A lower bound worked in full for 3-silylcyclopropene (C₃H₆Si), (4e, 4o)

The model geometry is Cs, with these bond lengths in Å: C1–C2 1.29; C1–C3, C2–C3 1.51; Si–C3 1.89; C1–H1, C2–H2 1.06; C3–H3 1.09; Si–H4, Si–H5 1.47; Si–H6 1.46. Angles: C1–C3–Si 122°, H3–C3–Si 115°, H6–Si–C3 109°, H4–Si–C3 110°, H1–C1–C3 144°. Dihedrals: H4–Si–C3–C1 −90°, H1–C1–C3–Si 73°, C1–C3–Si–H6 about 30°, H5–Si–C3–C1 about 150°, H3–C3–Si–H6 180°. H is the Coulomb Hamiltonian of 4 electrons in the 4 natural orbitals of a ¹A′ CASSCF/cc-pVDZ solution, with 17 inner orbitals (12 a′, 5 a″) kept full.

Orbitals (Cs labels; main atomic weights):
1 (a′): σ(Si–H6); H6 1s 56%, Si 3p 33%
2 (a′): mixed; C1/C2 2p 96%
3 (a″): mixed; C1/C2 2p 100%
4 (a′): σ*(Si–H6); H6 1s 41%, Si 3p 32%

With E_pq = Σ_σ a†_pσ a_qσ, and leaving out the constant energy of the nuclei and inner orbitals, H = Σ h_pq E_pq + ½ Σ (pq|rs)(E_pq E_rs − δ_qr E_ps). The integrals below, rounded to whole millihartrees (mEh), define this finite model, whose lower bounds say nothing about the continuum. Those not related to them by permutation symmetry are zero.
h₁₁ = −1439, h₂₂ = −1193, h₃₃ = −890, h₄₄ = −708, h₁₂ = −9, h₁₄ = 90, h₂₄ = −5
(11|11) = 580, (22|22) = 461, (33|33) = 500, (44|44) = 586, (11|22) = 172, (11|33) = 168, (11|44) = 560, (22|33) = 468, (22|44) = 172, (33|44) = 168
(14|14) = 138, (23|23) = 136
(11|12) = 8, (11|14) = −103, (11|24) = 1, (12|14) = −1, (12|22) = −1, (12|33) = −1, (12|44) = 7, (14|22) = 6, (14|24) = 3, (14|33) = 5, (14|44) = −120, (22|24) = 2, (23|34) = 1, (24|33) = 2, (24|44) = 1

Enclose its lowest singlet energy E by a trial state and a certificate short enough to check.

Energy bounds are rounded outwards (lower ones down, upper ones up), and floors on eigenvalues and the certificate's constant are rounded down. Gaps come from the printed energies.

The determinant Φ with occupations |2200⟩ has E₀ = 2h₁₁ + 2h₂₂ + (11|11) + (22|22) + 4(11|22) = −3535. These orthogonal functions have its spin:
E₃₂²Φ/2, with coupling to Φ (23|23) = 136, lies −2h₂₂ + 2h₃₃ − (22|22) + (33|33) − 4(11|22) + 4(11|33) = 629 above it
E₄₁²Φ/2, with coupling to Φ (14|14) = 138, lies −2h₁₁ + 2h₄₄ − (11|11) + (44|44) − 4(11|22) + 4(22|44) = 1468 above it
E₃₁²E₄₂²Φ/4, with coupling to Φ 0
On Φ and these, H − E₀ has the lower triangle [0; 136, 629; 138, 0, 1468; 0, 138, 136, 2097]. The coefficients 1, −0.21, −0.09, 0.02 give E ≤ −3535 − 43.1403/1.0526 ≤ −3575.98. Full CI, which is numerically exact, gives E ≤ −3576.019, so the correlation energy E₀ − E is 41.019 mEh.

On 4 electrons, H is a sum over pairs of K = (h + h′)/3 + v, where h and h′ act on the pair's two electrons and v is their repulsion. A singlet has on average 3 singlet and 3 triplet pairs. Each costs at least K's lowest eigenvalue for its spin (the D condition). The normalized pair 11 has 2×(−1439)/3 + 580 = −379.3, and 12 has (−1439 − 1193)/3 + 172 ± 0. Here are K's blocks, as rounded lower triangles, each with a floor on its eigenvalues that was proved by exact elimination.
Singlet 11, 12, 14, 22, 24, 33, 44: [−379.3; 7.1, −705.3; −103.2, −1.7, −17.7; 0, −5.7, 0, −334.3; −1.4, 36.0, 7.0, 0.5, −461.7; 0, 0, 0, 136.0, 1.4, −93.3; 138.0, 4.2, −127.3, 0, −0.9, 0, 114.0] ≥ −710.8
Singlet 13, 23, 34: [−608.3; −4.0, −90.3; 35.0, 1.3, −364.7] ≥ −613.3
Triplet 12, 14, 24: [−705.3; 0.3, −293.7; −36.0, 1.0, −461.7] ≥ −710.6
Triplet 13, 23, 34: [−608.3; −4.0, −362.3; −35.0, 0.7, −364.7] ≥ −613.4
So E ≥ −3×710.8 − 3×710.6 = −4264.2, a gap of 1678% of the correlation energy.

Holes give the Q condition. The full shell has the Fock elements F₁₁ = −1439 + 580 + 2×172 + 2×168 + 2×560 − 138 = 803, F₂₂ = −1193 + 461 + 2×172 + 2×468 − 136 + 2×172 = 756, F₃₃ = −890 + 500 + 2×168 + 2×468 − 136 + 2×168 = 1082, F₄₄ = −708 + 586 + 2×560 − 138 + 2×172 + 2×168 = 1540, F₁₂ = 7, F₁₄ = −111 and F₂₄ = 4, and the energy tr(h + F) = −49. Its 4 holes have −F for h and the same repulsion, and form 3 singlet and 3 triplet pairs.
Singlet 11, 12, 14, 22, 24, 33, 44: [44.7; 8.0, −347.7; −93.3, −1.3, −83.0; 0, −4.7, 0, −43.0; −1.4, 43.0, 7.7, 0.9, −593.3; 0, 0, 0, 136.0, 1.4, −221.3; 138.0, 4.2, −117.4, 0, −0.5, 0, −440.7] ≥ −600.8
Singlet 13, 23, 34: [−460.3; −3.3, −8.7; 42.0, 1.7, −706.0] ≥ −713.0
Triplet 12, 14, 24: [−347.7; 0.7, −359.0; −43.0, 1.7, −593.3] ≥ −600.7
Triplet 13, 23, 34: [−460.3; −3.3, −280.7; −42.0, 0.3, −706.0] ≥ −713.0
So E ≥ −49 − 3×713.0 − 3×713.0 = −4327.0, a gap of 1831%.

Subtracting squares first does better. Let γ_pq = ⟨E_pq⟩ and Γ_pq,rs = Σ_στ ⟨a†_pσ a†_qτ a_sτ a_rσ⟩ = Γ_qp,sr = Γ_rs,pq in a real state, so that ⟨H⟩ = Σ h_pq γ_pq + ½ Σ (pr|qs) Γ_pq,rs. ‖B‖² is ⟨B†B⟩ summed over any spin components, P†_pq = a†_p↑a†_q↓ + a†_q↑a†_p↓ (one term if p = q), and σ_pq = a†_p σ a_q with Pauli's matrices.
s₁ = ‖P†₁₁ − 0.21P†₁₄ + 0.1P†₄₄ + 0.02P†₁₂‖² = 1.099 − 1.0445γ₁₁ − 0.0004γ₂₂ − 0.0541γ₄₄ − 0.04γ₁₂ + 0.462γ₁₄ + 0.0084γ₂₄ + 0.5Γ₁₁,₁₁ + 0.0004Γ₁₂,₁₂ + 0.0004Γ₁₂,₂₁ + 0.0441Γ₁₄,₁₄ + 0.0441Γ₁₄,₄₁ + 0.005Γ₄₄,₄₄ + 0.04Γ₁₁,₁₂ − 0.42Γ₁₁,₁₄ + 0.1Γ₁₁,₄₄ − 0.0084Γ₁₂,₁₄ − 0.0084Γ₁₂,₄₁ + 0.004Γ₁₂,₄₄ − 0.042Γ₁₄,₄₄
s₂ = ‖P†₂₂ + 0.21P†₃₃‖² = 1.0441 − γ₂₂ − 0.0441γ₃₃ + 0.5Γ₂₂,₂₂ + 0.02205Γ₃₃,₃₃ + 0.21Γ₂₂,₃₃
s₃ = ‖σ₁₁ + 0.06σ₂₁‖² = 3.0108γ₁₁ − 3Γ₁₁,₁₁ − 0.0072Γ₁₂,₁₂ − 0.0036Γ₁₂,₂₁ − 0.36Γ₁₁,₁₂
s₄ = ‖P†₁₄ + 0.2P†₁₁ + 0.14P†₁₂‖² = 2.0792 − 1.0596γ₁₁ − 0.0196γ₂₂ − γ₄₄ − 0.056γ₁₂ − 0.4γ₁₄ − 0.28γ₂₄ + 0.02Γ₁₁,₁₁ + 0.0196Γ₁₂,₁₂ + 0.0196Γ₁₂,₂₁ + Γ₁₄,₁₄ + Γ₁₄,₄₁ + 0.056Γ₁₁,₁₂ + 0.4Γ₁₁,₁₄ + 0.28Γ₁₂,₁₄ + 0.28Γ₁₂,₄₁
s₅ = ‖E₁₄ + 0.1E₄₁‖² = 0.01γ₁₁ + γ₄₄ + 1.01Γ₁₄,₄₁ + 0.2Γ₁₁,₄₄

In ⟨H⟩ − 504s₁ − 267.7s₂ − 15.7s₃ − 50.7s₄ − 210.2s₅, these coefficients change:
constant: −1.099×504 − 1.0441×267.7 − 2.0792×50.7 ≥ −938.82
γ₁₁: −1439 + 1.0445×504 − 3.0108×15.7 + 1.0596×50.7 − 0.01×210.2 ≈ −908.22
γ₂₂: −1193 + 0.0004×504 + 267.7 + 0.0196×50.7 ≈ −924.1
γ₃₃: −890 + 0.0441×267.7 ≈ −878.19
γ₄₄: −708 + 0.0541×504 + 50.7 − 210.2 ≈ −840.23
γ₁₂: −18 + 0.04×504 + 0.056×50.7 ≈ 5
γ₁₄: 180 − 0.462×504 + 0.4×50.7 ≈ −32.57
γ₂₄: −10 − 0.0084×504 + 0.28×50.7 ≈ −0.04
Γ₁₁,₁₁: 290 − 0.5×504 + 3×15.7 − 0.02×50.7 ≈ 84.09
Γ₁₂,₁₂: 172 − 0.0004×504 + 0.0072×15.7 − 0.0196×50.7 ≈ 170.92
Γ₁₂,₂₁: −0.0004×504 + 0.0036×15.7 − 0.0196×50.7 ≈ −1.14
Γ₁₄,₁₄: 560 − 0.0441×504 − 50.7 ≈ 487.07
Γ₁₄,₄₁: 138 − 0.0441×504 − 50.7 − 1.01×210.2 ≈ −147.23
Γ₂₂,₂₂: 230.5 − 0.5×267.7 = 96.65
Γ₃₃,₃₃: 250 − 0.02205×267.7 ≈ 244.1
Γ₄₄,₄₄: 293 − 0.005×504 = 290.48
Γ₁₁,₁₂: 16 − 0.04×504 + 0.36×15.7 − 0.056×50.7 ≈ −1.35
Γ₁₁,₁₄: −206 + 0.42×504 − 0.4×50.7 = −14.6
Γ₁₁,₄₄: 138 − 0.1×504 − 0.2×210.2 = 45.56
Γ₁₂,₁₄: 2 + 0.0084×504 − 0.28×50.7 ≈ −7.96
Γ₁₂,₄₁: −2 + 0.0084×504 − 0.28×50.7 ≈ −11.96
Γ₁₂,₄₄: 6 − 0.004×504 ≈ 3.98
Γ₁₄,₄₄: −240 + 0.042×504 ≈ −218.83
Γ₂₂,₃₃: 136 − 0.21×267.7 ≈ 79.78
Sharing each, unrounded, among its equal moments gives new integrals, and a new K.
Singlet 11, 12, 14, 22, 24, 33, 44: [−437.31; 0.23, −441.00; −18.00, −9.97, −242.97; 0, −0.24, 0, −422.77; −1.41, 0.57, 10.83, 2.82, −416.11; 0, 0, 0, 79.78, 1.41, −97.27; 45.56, 2.82, −162.41, 0, 1.41, 0, 20.80] ≥ −441.95
Singlet 13, 23, 34: [−427.47; −0.17, 3.23; −0.43, 2.99, −404.81] ≥ −427.49
Triplet 12, 14, 24: [−438.72; 1.99, 51.48; −0.57, 4.83, −416.11] ≥ −438.75
Triplet 13, 23, 34: [−427.47; −0.17, −268.77; 0.43, −0.99, −404.81] ≥ −427.49
So E ≥ −938.82 − 3×441.95 − 3×438.75 = −3580.92, a gap of 12%, and with the short trial state −3580.92 ≤ E ≤ −3575.98.

What each square buys, with the weights optimized afresh each time:
square | E ≥ with those up to it | E ≥ with all but it
s₁ | −3763.3 | −3973
s₂ | −3635.1 | −3662.9
s₃ | −3590.8 | −3604.3
s₄ | −3584.2 | −3587.4
s₅ | −3580.9 | −3584.2

A semidefinite program over all squares of aa, a†a† and a†a (DQG) certifies −3576.020 (within 0.002 mEh).